Quantum bond vibrations in a C₁₆H₁₄ skeleton with one six-membered ring and one eight-membered ring

In a Su–Schrieffer–Heeger model without Coulomb terms, 16 π electrons in all, each of spin ½, move on 16 carbon atoms, bonded along 1–2–3–4–5–6–7–8–1, 5–9–10–11–12–13–14–15–16–11. The one-electron matrix h has −t on each of the 17 bonds, and each t is the coordinate of its own untruncated oscillator, with the potential (t − 1)²/κ and the quantum ω. In units of an unstrained bond's hopping, κ = 1 and ω = 0.1. Enclose the ground energy E, counted from the free oscillators' zero-point energy.

Bounds are rounded outwards (lower ones down, upper ones up), and both terms of a bond's energy are rounded so as to lower it. The tables' gaps come from the printed numbers.

At t = 1, det(x + h) = x²(x − 1)(x + 1)(x² − 2)(x¹⁰ − 14x⁸ + 72x⁶ − 165x⁴ + 160x² − 46). The occupied Hückel levels are −2.201, −2.057, −1.652, −1.414, −1.310, −1.000, −0.692, 0, which before rounding give −20.653. A Lewis structure that doubles 1–8, 2–3, 4–5, 6–7, 9–10, 11–16, 12–13, 14–15, at t = 2, gives E ≤ −8·3 = −24.

At any geometry the electrons' energy is at least −tr|X|, with X = h − μ, and tr|X| ≤ tr(A + XA⁻¹X)/2 for every matrix A > 0. That is quadratic in the t's, so H lies above a set of softened harmonic oscillators. For μ = 0 and a diagonal A, each atom adds −A/2. A bond gains −ct², with c the mean of 1/A on its two atoms, and its ground energy is −c/(1 − κc) + (ω/2)(√(1 − κc) − 1).
A = 2.5, as in McClelland's bound, gives E ≥ −16·1.25 − 17(0.6667 + 0.0113) = −31.526. Better, take A = 2.4 on the 14 atoms with two bonds and 2.8 on the two atoms with three bonds:
eleven bonds of type 2–2: c = 5/12, 1 − κc = 7/12, energy −0.7143 − 0.0119
six bonds of type 2–3: c = 65/168, 1 − κc = 103/168, energy −0.6311 − 0.0109
So E ≥ −(14·2.4 + 2·2.8)/2 − 11·0.7262 − 6·0.642 = −31.4402.

From above, relaxing the bonds to t = 1 + κp, with p the bond order, moves the levels to −3.51, −3.28, −2.66, −2.31, −2.09, −1.68, −1.28, −0.54, at an elastic cost of 7.109. From the unrounded levels, that determinant gives E ≤ −27.578, and mixing in states with one phonon and one electron–hole pair gives E ≤ −27.641 (40 ms). The unrounded levels' HOMO–LUMO gap goes from 0 to 1.072. The tables give upper minus lower bound relative to the upper bound's gain over Hückel, here 6.988. The choice A = |X|, with μ at the Fermi level, makes the inequality exact at one geometry. At the relaxed one its diagonal is 2.12, 2.10, 2.13, 2.09, 2.39, 1.98, 2.13, 2.08, 2.14, 2.09, 2.49, 2.15, 2.23, 2.18, 2.23, 2.15. The first two rows are worked above, and the last bound is a separate certificate with a full matrix A.
A | E ≥ | gap
a number | −31.526 | 56%
by number of bonds | −31.4402 | 54%
|X| with every t ≈ 1.60 | no bound: A is singular | undefined
|X| at the relaxed geometry | no bound: the oscillators are unstable | undefined
optimized (90 ms) | −27.984 | 4.9%

The optimized A leaves frequencies of 0.04 to 0.79 times ω. Against the determinant it loses 0.406, 13% of that in the potential's minimum and 87% in zero-point energy, while the phonon admixture gains 0.063. Uncertified:
bonds | relaxed t | mean t in the lower bound
1–2 | 1.91 | 1.61
1–8 | 1.29 | 1.61
2–3 | 1.28 | 1.57
3–4 | 1.92 | 1.65
4–5 | 1.25 | 1.52
5–6 | 1.84 | 1.52
5–9 | 1.38 | 1.44
6–7 | 1.32 | 1.65
7–8 | 1.90 | 1.57
9–10 | 1.87 | 1.81
10–11 | 1.35 | 1.38
11–12, 11–16 | 1.62 | 1.60
12–13, 15–16 | 1.68 | 1.68
13–14, 14–15 | 1.66 | 1.65

one change | range of relaxed t | E ≥, relaxed A | E ≥, optimized A | E ≤ | gap
ω = 0.03 | as above | unstable | −27.737 | −27.597 | 2.0%
ω = 0.3 | as above | unstable | −28.662 | −27.754 | 13%
ω = 0.5 | as above | unstable | −29.282 | −27.850 | 20%
ω = 1 | as above | unstable | −30.661 | −28.047 | 35%
κ = 0.1 | 1.03 to 1.09 | unstable | −21.472 | −21.337 | 20%
κ = 0.2 | 1.06 to 1.18 | unstable | −22.209 | −22.024 | 13%
κ = 0.3 | 1.09 to 1.27 | unstable | −22.934 | −22.715 | 11%
κ = 1.2 | 1.29 to 2.11 | unstable | −29.441 | −29.075 | 4.3%
κ = 1.5 | 1.35 to 2.41 | unstable | −31.638 | −31.242 | 3.7%